A moment hierarchy for spins 5/2 on a polyhedron of 5 triangles, 3 pentagons and 3 hexagons

All 15 sites have spin s = 5/2. H = Σ J Sᵢ·Sⱼ over 24 bonds:
J = 1 on the path 1–2–…–15, 1–3, 1–10, 2–7, 4–12, 5–15, 6–15, 8–14, 9–14, 11–13, 13–15
It has 4.7×10¹¹ states and 6 site symmetries. Enclose its ground-state energy E₀.

Bounds, including those in the coupled state's steps, are rounded outwards (lower ones down, upper ones up). Gaps and percentages come from the printed bounds.

Luttinger–Tisza. As a matrix, J + diag(μ) ⪰ 0 for μ = 2 on {1,2,3,5,6,8,9,11…15} and 3 on {4,7,10}. Then H + ½Σ μSᵢ² is a sum of squares, and E₀ ≥ −½Σ μ s(s+1) = −½(12×2×8.75 + 3×3×8.75) ≥ −144.38. With s² instead, unentangled states have ⟨H⟩ ≥ −103.13.

Or split H into solvable pieces and their symmetry images, and add up the minima. S(A) sums the spins on the sites A:
  S₄·S(3,5,12) ≥ −(5/2)×(15/2 + 1) = −21.25; likewise S₇·S(2,6,8) and S₁₀·S(1,9,11)
  0.5 S(1,2,3)² ≥ 0.5×(1/2)×(3/2) = 0.375
  0.5 S(5,6,15)² ≥ 0.5×(1/2)×(3/2) = 0.375; likewise S(8,9,14)² and S(11,12,13)²
  0.5 S(13,14,15)² ≥ 0.5×(1/2)×(3/2) = 0.375
Subtract the squares' s(s+1) terms, 7.5×8.75 = 65.625. So E₀ ≥ −3×21.25 + 0.375 + 3×0.375 + 0.375 − 65.625 = −127.5. Luttinger–Tisza's optimum would make S₄·S(3,5,12) ≈ −26.2, below its minimum.

From above, couple spins of sizes a and b to c (a ⊗ b → c), step by step. In a coupled state Sᵢ acts as gᵢS(A) (projection theorem), with g = 1 at first. Joining A to B adds the energy K times the product S(A)·S(B), where K = Σ J gᵢgⱼ over the bonds between them:
  Align S(1,9,11) to 15/2: g = 1/3.
  Align S(2,6,8) to 15/2: g = 1/3.
  Align S(3,5,12) to 15/2: g = 1/3.
  S(2,6,8) with S₇, 15/2 ⊗ 5/2 → 5: product (30 − 63.75 − 8.75)/2 = −21.25, K = 3×1×(1/3) = 1, energy −21.25; g scales by (63.75 − 21.25)/30 = 17/12 and −5/12.
  S(1,9,11) with S₁₀, 15/2 ⊗ 5/2 → 5: product (30 − 63.75 − 8.75)/2 = −21.25, K = 3×1×(1/3) = 1, energy −21.25; g scales by (63.75 − 21.25)/30 = 17/12 and −5/12.
  S(3,5,12) with S₄, 15/2 ⊗ 5/2 → 5: product (30 − 63.75 − 8.75)/2 = −21.25, K = 3×1×(1/3) = 1, energy −21.25; g scales by (63.75 − 21.25)/30 = 17/12 and −5/12.
  S(2,6,7,8) with S₁₃, 5 ⊗ 5/2 → 15/2: product (63.75 − 30 − 8.75)/2 = 12.5, K = 0, energy 0; g scales by (30 + 12.5)/63.75 = 2/3 and 1/3.
  S(3,4,5,12) with S₁₄, 5 ⊗ 5/2 → 15/2: product (63.75 − 30 − 8.75)/2 = 12.5, K = 0, energy 0; g scales by (30 + 12.5)/63.75 = 2/3 and 1/3.
  S(1,9,10,11) with S₁₅, 5 ⊗ 5/2 → 15/2: product (63.75 − 30 − 8.75)/2 = 12.5, K = 0, energy 0; g scales by (30 + 12.5)/63.75 = 2/3 and 1/3.
  S(2,6,7,8,13) with S(3,4,5,12,14), 15/2 ⊗ 15/2 → 8: product (72 − 63.75 − 63.75)/2 = −27.75, K = 2×1×(17/54)×(17/54) + 2×1×(17/54)×(1/3) + 1×(1/3)×(1/3) = 757/1458, energy < −14.407; g scales by 1/2 and 1/2.
  S(1,9,10,11,15) with S(2…8,12,13,14), 15/2 ⊗ 8 → 1/2: product (0.75 − 63.75 − 72)/2 = −67.5, K = 4×1×(17/108)×(17/54) + 2×1×(1/6)×(17/54) + 2×1×(17/108)×(1/3) + 2×1×(1/6)×(1/3) = 757/1458, energy −3785/108.
So E₀ ≤ −3×21.25 − 14.407 − 3785/108 < −113.20, with S = 1/2.

Matrix-product states of spin 1/2 keeping 10, 30, 100 and 300 multiplets (36 s) certify E₀ ≤ −111.39, −115.88, −117.11 and −117.27. From below, minimize ⟨H⟩ over moments that obey ⟨O†O⟩ ≥ 0 for O in a growing span of operators, and two commutator conditions that any ground state meets. Quadratics are Sᵢ·Sⱼ, Sᵢ×Sⱼ and the symmetric traceless tensors SᵢᵃSⱼᵇ (also with i = j). Gaps are relative to the best trial energy, −117.27:
  the identity and the 15 spins, which is Luttinger–Tisza with the best μ (22 moments, <0.1 s): E₀ ≥ −144.38, gap 23%
  + quadratics on the 24 bonds (234 moments, 0.1 s): E₀ ≥ −120.56, gap 2.8%
  + quadratics on 63 pairs within distance 2 (792 moments, 0.7 s): E₀ ≥ −119.32, gap 1.7%
  + quadratics on all 105 pairs (996 moments, 2 s): E₀ ≥ −118.99, gap 1.5%
  + ⟨[H, Sᵢ·Sⱼ×Sₖ]⟩ = 0 (996 moments, 2 s): E₀ ≥ −118.93, gap 1.4%
  + ⟨[O†, [H, O]]⟩ ≥ 0 (996 moments, 7 s): E₀ ≥ −118.70, gap 1.2%
  + Sᵢ(Sⱼ·Sₖ) and Sᵢ·Sⱼ×Sₖ on connected sites (3630 moments, 30 s): E₀ ≥ −117.82, gap 0.47%
So −7.855 ≤ E₀/15 ≤ −7.818. Entanglement gains at least −103.13 + 117.27 = 14.14, and the enclosure's width, 0.55, is 3.9% of that.

The quadratics gain 25.39 in reaching −118.99. That bound falls to −121.23 (9% of the gain lost) without Sᵢ·Sⱼ, falls to −137.77 (74% of the gain lost) without Sᵢ×Sⱼ and barely changes without the tensors.

Uncertified mean ⟨Sᵢ·Sⱼ⟩ in the last relaxation (trial state in brackets), for 39 of the 105 pairs:
  distance 1: −3.76 (−3.72) on 3 pairs like 1–2, −6.91 (−6.91) on 3 pairs like 1–10, −6.88 (−6.88) on 6 pairs like 4–5, −3.91 (−3.85) on 3 pairs like 5–6, −3.63 (−3.61) on 6 pairs like 5–15, −3.67 (−3.64) on 3 pairs like 13–14
  distance 2: 2.96 (2.95) on 6 pairs like 1–4
  distance 3: −2.75 (−2.78) on 6 pairs like 1–5
  distance 4: 5.22 (5.27) on 3 pairs like 1–15
The pieces' gap of 8.7% arises as the trial state's unrounded correlations give S₄·S(3,5,12) ≈ −20.66 against −21.25, 0.5 S(1,2,3)² ≈ 2.0 against 0.375, 0.5 S(5,6,15)² ≈ 2.1 against 0.375 and 0.5 S(13,14,15)² ≈ 2.2 against 0.375.

With ⟨H⟩ at most the trial energy, quadratics and commutators certify that in any ground state ⟨Sᵢ·Sⱼ⟩, averaged over the 6 pairs like 5–15, is in [−4.42, −2.75], out of [−8.75, 6.25]. Likewise S(S+1) ≤ 8.6, so the total spin is at most 3/2.